Three proposed lower bounds for three attracting masses, 2, 3 and 3

In the 3D continuum (ħ = 1), three particles with masses 2, 3 and 3 have
H = p₁²/4 + p₂²/6 + p₃²/6 − 5/r₁₂ − 2/r₁₃ − 5/r₂₃.
E is the bottom of the spectrum at zero total momentum, with no exchange symmetry imposed.
Test these claims.
(a) The local energy of exp(−6r₁₂ − 2.4r₁₃ − 15r₂₃/2) is −36.15 − 7.2·cos θ₁ − 15·cos θ₂ − 6·cos θ₃, with θᵢ the angle at i. A triangle's cosines sum to at most 3/2, at 60°, so E ≥ −36.15 − (7.2 + 15 + 6)/2.
(b) E is concave in the inverse masses and couplings, so they may be replaced by their means, 7/18 and 4. Hall and Post's bound then gives E ≥ −(9/8)·4²/(7/18).
(c) With reduced masses 1.2, 1.2 and 3/2, no pair can lie below its own ground state, so E ≥ −15 − 2.4 − 75/4.

Final and intermediate bounds are rounded outwards (lower ones down, upper ones up) unless marked otherwise, with their coefficients rounded in the safe direction. The gap comes from the printed bounds.

1. A trial state. Any state's mean energy bounds E from above. Put r₁₂ = x + y, r₁₃ = x + z, r₂₃ = y + z, with volume r₁₂r₁₃r₂₃ dx dy dz. For the weight exp(−αx − βy − γz), let Π = αβγ. In units of 1/Π³, the overlap (the integral of 1) is 2(α + β + γ)(αβ + αγ + βγ) − 4Π, and the integral of 1/r₁₂ is 2α²β² + (α + β + γ)Π. By parts, ψ = e^(−F) has ⟨p²⟩ = ⟨∇²F⟩/2. Take ψ = exp(−3r₁₂/2 − r₁₃ − 2r₂₃).
ψ² has (α, β, γ) = (5, 7, 6), Π = 210 and overlap 2·18·107 − 4·210 = 3012. 1/r₁₂ gives 2·35² + 3780 = 6230, 1/r₁₃ gives 2·30² + 3780 = 5580 and 1/r₂₃ gives 2·42² + 3780 = 7308.
Then p₁² gives (3/2)·6230 + 5580 = 14925, p₂² gives (3/2)·6230 + 2·7308 = 23961 and p₃² gives 5580 + 2·7308 = 20196. The kinetic energy is (1/4)·14925 + (1/6)·23961 + (1/6)·20196 = 44363/4 and the net attraction is 5·6230 + 2·5580 + 5·7308 = 78850.
Multiplying the exponents by λ gives ⟨H⟩ ≤ 3.6822λ² − 26.178λ. At λ ≈ 3.555, E ≤ −26.178²/(4·3.6822) ≤ −46.52.

2. A bound that holds. Each of these momenta is conjugate to its pair's separation, and is squared using p₁ + p₂ + p₃ = 0:
k₁₂ = 0.7p₁ − 0.3p₂, k₁₂² = 0.7p₁² + 0.3p₂² − 0.21p₃²
k₁₃ = 2p₁/3 − p₃/3, k₁₃² = 2p₁²/3 − 2p₂²/9 + p₃²/3
k₂₃ = 0.35p₂ − 0.65p₃, k₂₃² = −0.2275p₁² + 0.35p₂² + 0.65p₃²
The kinetic energy is at least 0.319k₁₂² + 0.137k₁₃² + 0.289k₂₃², term by term:
p₁²: 0.7·0.319 + (2/3)·0.137 − 0.2275·0.289 ≤ 1/4
p₂²: 0.3·0.319 − (2/9)·0.137 + 0.35·0.289 ≤ 1/6
p₃²: −0.21·0.319 + (1/3)·0.137 + 0.65·0.289 ≤ 1/6
As ak² − g/r ≥ −g²/(4a), E ≥ −(25/0.319 + 4/0.137 + 25/0.289)/4 ≥ −48.52.

3. The claims.
(a) comes to −50.25. That's true, as E ≥ −48.52, but the argument fails. With unequal weights the equilateral triangle isn't the worst: the cosine terms reach (15·7.2/6 + 15·6/7.2 + 7.2·6/15)/2 = 16.69, not 14.1.
(b) comes to −46.29 (rounded down), and is false: the trial state lies at least 0.23 below it. Concavity runs the other way: the symmetric system is the mean of the six relabellings of this one, so its energy is at least E.
(c) comes to −36.15, and is false: the trial state lies at least 10.37 below it. At zero total momentum the pairs' kinetic energies add up to the total only with the weights (mᵢ + mⱼ)/8, which are 5/8, 5/8 and 3/4.

Result: −48.52 ≤ E ≤ −46.52. The gap is 4.3% of the trial state's total binding, 46.52.